Ground state of 18 particles with the Riesz repulsion 1/r² on an open cylinder

18 identical classical particles lie on the cylinder ρ = 1, 0 ≤ z ≤ 2 (ρ is the distance from the z axis). Each of the 153 pairs adds v = 1/r², with r the straight-line distance. Enclose the lowest energy E₀ over all configurations.

Bounds are rounded outwards (lower ones down, upper ones up). Gaps come from the printed bounds, and shares of the gap are rounded so that they add up.

The tangent in r² at r = 2.06 gives v ≥ 0.47129 − 0.055531r² (rounded outwards). All points lie in a ball of squared radius 2, so Σ_pairs r² ≤ 648, and E₀ ≥ 36.1. A regular 18-gon at ρ = 1 has the distances 0.347, 0.684, 1, 1.286, 1.532, 1.732, 1.879, 1.97, 2. Unrounded, they give v = 8.29, 2.14, 1.00, 0.605, 0.426, 0.333, 0.283, 0.258, 0.250, so E₀ ≤ 243.

The best of 600 numerical descents (point group Cs), with its particles grouped by place on the meridian, and with distances and energies from the unrounded positions:
particles | ρ | z | azimuths φ (°) | nearest r | Σv within
6 | 1 | 0 | 49 106 164 226 289 350 | 0.95 to 1.02 | 8.773
5 | 1 | 0.93 to 0.97 | 39 115 187 257 327 | 0.99 to 1.07 | 5.010
7 | 1 | 2 | 0 52 103 154 206 257 308 | 0.86 to 0.87 | 14.002
Pairs between rows add 14.109 (1 with 2), 7.425 (1 with 3), 14.840 (2 with 3). The total, verified and rounded up, gives E₀ ≤ 64.16.

Let K(x, x′) = Σ_m K_m(s, s′) cos m(φ − φ′), s being the place on the meridian. If each K_m is a positive semidefinite form in a few functions of s, then Σ_ij K, with i = j included, is a sum of squares. Subtracting it and sharing the one-body terms among the pairs gives E₀ ≥ 153 min [v − 2K(x, x′) + W(x) + W(x′)] with W = −K(x, x)/17. With functions adapted to the trial configuration above, a semidefinite program picks K at sampled positions, and the minimum is then bounded rigorously on small cells that cover all positions. Its dual, the relaxed optimum, is a pair distribution that no configuration need have. The table gives its (uncertified) particle count and mean z in zones cut midway between the rows above. Gaps are relative to 18a|v′(a)| = 38.5, with a = 0.967 the median nearest distance.
functions for m = 0, 1, … | relaxed optimum | lower bound | gap | seconds
4 2 2 | 7.67 at ≈0, 2.89 at 1.01, 7.44 at 2 | 51.5 | 33% | 4.4
5 3 3 2 | 7.57 at ≈0, 3.02 at 1.01, 7.41 at 2 | 59.37 | 12% | 4.7
6 5 5 4 3 2 | 6.69 at ≈0, 4.62 at 1, 6.69 at 2 | 63.36 | 2.1% | 5.7
8 7 6 6 6 5 4 3 2 | 6.57 at ≈0, 4.86 at 1, 6.57 at 2 | 63.81 | 0.91% | 6.1
10 9 9 9 8 8 7 7 6 5 4 2 | 6.58 at ≈0, 4.84 at 1, 6.58 at 2 | 63.85 | 0.81% | 8.8

A harmonic costs nothing on a thin ring where its own sum vanishes. On the trial's largest row, the unrounded angles give Σ_ij cos m(φ − φ′) = 3×10⁻⁵, 0.002, 0.0003, 0.0005, 0.01, 0.001, 48.94, 0.002, 0.04, 0.002, 0.004 for m = 1 to 11. Of the best kernel's gap of 0.31 (with shares from unrounded values), 59% is the trial's Σ_ij K, led by m = 0 (44%) and m = 5 (8%). Passing from sampled positions to whole cells loses 3%, and the rest is pairs above the minimum.

The number n of particles with 0.4375 < z < 1.5625 is 5 in the trial and 4.84 in the best kernel's relaxed optimum. Once n is fixed, pairs with two, one or no particles there can have separate minima. For n = 5 a new kernel gives 10 × 0.42532 + 65 × 0.42227 + 78 × 0.41241 ≥ 63.86. One more kernel is made for n = 0 to 4 together and one for n = 6 to 18 together (28 s in all), and each n takes the best bound from any kernel, the earlier ones included:
n | E, at least
0 to 2 | 65.68
3 | 64.99
4 | 64.15
5 | 63.86
6 | 64.58
7 | 65.72
8 to 18 | 66.77
Bounds above 64.16 rule out all but n = 4 and 5 for a ground state. In all, 63.86 ≤ E₀ ≤ 64.16, a gap of 0.78% against the tangent's 73%.